23 + 6 unequal charges on the sphere S² with the inverse-cube repulsion 1/r³

29 classical particles lie on the unit sphere in ℝ³: 23 of kind A with charge q = 1 and 6 of kind B with charge q = 10. A pair at chord distance r has the energy qq′ times 1/r³. Enclose the lowest total energy E₀.

Bounds are rounded outwards (lower ones down, upper ones up). Unless stated otherwise, gaps come from the printed bounds.

With t = x·y = 1 − r²/2, two unit charges have f(t) = 1/(2 − 2t)^(3/2). The zonal polynomials of S² are P₁ = t, P₂ = (3t² − 1)/2, P₃ = (5t³ − 3t)/2, P₄ = (35t⁴ − 30t² + 3)/8, … By the addition theorem, Σ_ij z_i z_j P_k(t_ij) ≥ 0 for any weights z.

First take z = q. Then any h = Σ c_k P_k ≤ f with c₁, c₂, … ≥ 0 gives E₀ ≥ [6889c₀ − 623h(1)]/2, as Σq = 83 and Σq² = 623. That is the Delsarte–Yudin problem for M = 6889/623 ≈ 11.058 equal particles. If their low multipoles vanished, a particle's partners would have Σ t^j = M⟨t^j⟩ − 1, with the uniform average ⟨t^j⟩, that is −1, 2.6859, −1, 1.2116, −1, … The best h of degree m touches f at the nodes t of their Gauss or Radau rule, with weights w, and proves 311.5 Σ w f. The table uses the unrounded t and w.
m | t (w) | f(t) | lower bound
1 | −0.099 (10.06) | 0.3067 | 960
2 | −1 (2.42), 0.186 (7.64) | 0.1250, 0.4815 | 1239
3 | −0.651 (4.61), 0.367 (5.45) | 0.1667, 0.7023 | 1431
4 | −1 (0.83), −0.486 (4.43), 0.412 (4.81) | 0.1250, 0.1952, 0.7831 | 1473

A single h touches f at the same t for all pairs, whatever their charges. Instead give pairs of the kinds a and b their own h_ab = c_ab + Σ G_k[a, b] P_k ≤ f. If the matrices G_k are positive semidefinite, each multipole term T_k = ½ Σ_ij q_i q_j G_k[a_i, a_j] P_k(t_ij) is nonnegative, and E is a constant plus Σ_pairs qq′(f − h_ab) + Σ T_k. A certificate of degree 4, checked in interval arithmetic, is
h_AA = 0.8877 + 2.211 P₁ + 2.376 P₂ + 2.079 P₃ + 1.151 P₄
h_AB = 0.8225 + 1.459 P₁ + 1.244 P₂ + 0.743 P₃ + 0.26 P₄
h_BB = 0.6509 + 0.963 P₁ + 0.652 P₂ + 0.274 P₃ + 0.059 P₄
The G_k pass an exact positivity test, with determinants 0.00051, 0.0016, 0.018, 0.00031. The constant is qq′c_ab for each pair, less ½q² Σ_k G_k[a, a] for each particle:
E₀ ≥ 253 × 0.8877 + 1380 × 0.8225 + 1500 × 0.6509 − 11.5 × 7.817 − 300 × 1.948 = 1661.6926.

Semidefinite programs give the best certificates. The middle columns are the dual optimum's nearest shell with at least 0.05 partners, as t (partners), and are uncertified.
degree | A around A | A around B | B around B | lower bound | seconds
1 | 0.058 (22) | −0.05 (23) | −0.17 (5) | 970 | 0.1
2 | 0.401 (14.99) | 0.256 (18.31) | 0.075 (3.72) | 1273 | 0.1
4 | 0.732 (9.19) | 0.534 (9.58) | 0.232 (2.91) | 1662 | 0.2
6 | 0.824 (4.82) | 0.598 (9.42) | 0.16 (2.98) | 1796.8 | 0.3
9 | 0.849 (2.81) | 0.658 (8.48) | 0.009 (3.93) | 1867.9 | 0.5
15 | 0.849 (2.72) | 0.664 (8.2) | 0.001 (3.99) | 1872.62 | 0.98
24 | 0.849 (2.72) | 0.664 (8.19) | 0.001 (3.99) | 1872.70 | 1.8

The best of 800 numerical descents (point group C2v) has its nearest pairs in these ranges (up to four in a row).
pairs | t (partners) | energy of all such pairs
A around A | 0.88 to 0.75 (3.04), 0.47 to 0.39 (3.48), 0.29 to 0.24 (0.52), 0.11 to −0.13 (7.13) | 267.922
A around B | 0.71 to 0.65 (7.67), 0.35 (0.67), 0.29 to 0.26 (3), 0.05 (0.33) | 1151.729
B around B | 0.03 to −0.03 (4), −1 (1) | 462.380
So 1872.70 ≤ E₀ ≤ 1882.04. Relative to the upper bound, the gap is 22% with a single h of degree 4, and with matrices 48% at degree 1, 32% at 2, 12% at 4, 4.5% at 6, 0.75% at 9, 0.50% at 15 and 0.50% at 24.

From unrounded values, the last gap comes from f − h on AA pairs (23%), f − h on AB pairs (20%), T₉ (14%), T₈ (14%) and other terms, each no larger (29% in all). In the degree-24 certificate, the top eigenvectors of G₁, G₂, …, times the charges, weight a B 5.07, 3.92, 2.8, 1.72, 0.74, −0.13, −0.81, −1.29 times as much as an A, against the charge ratio 10.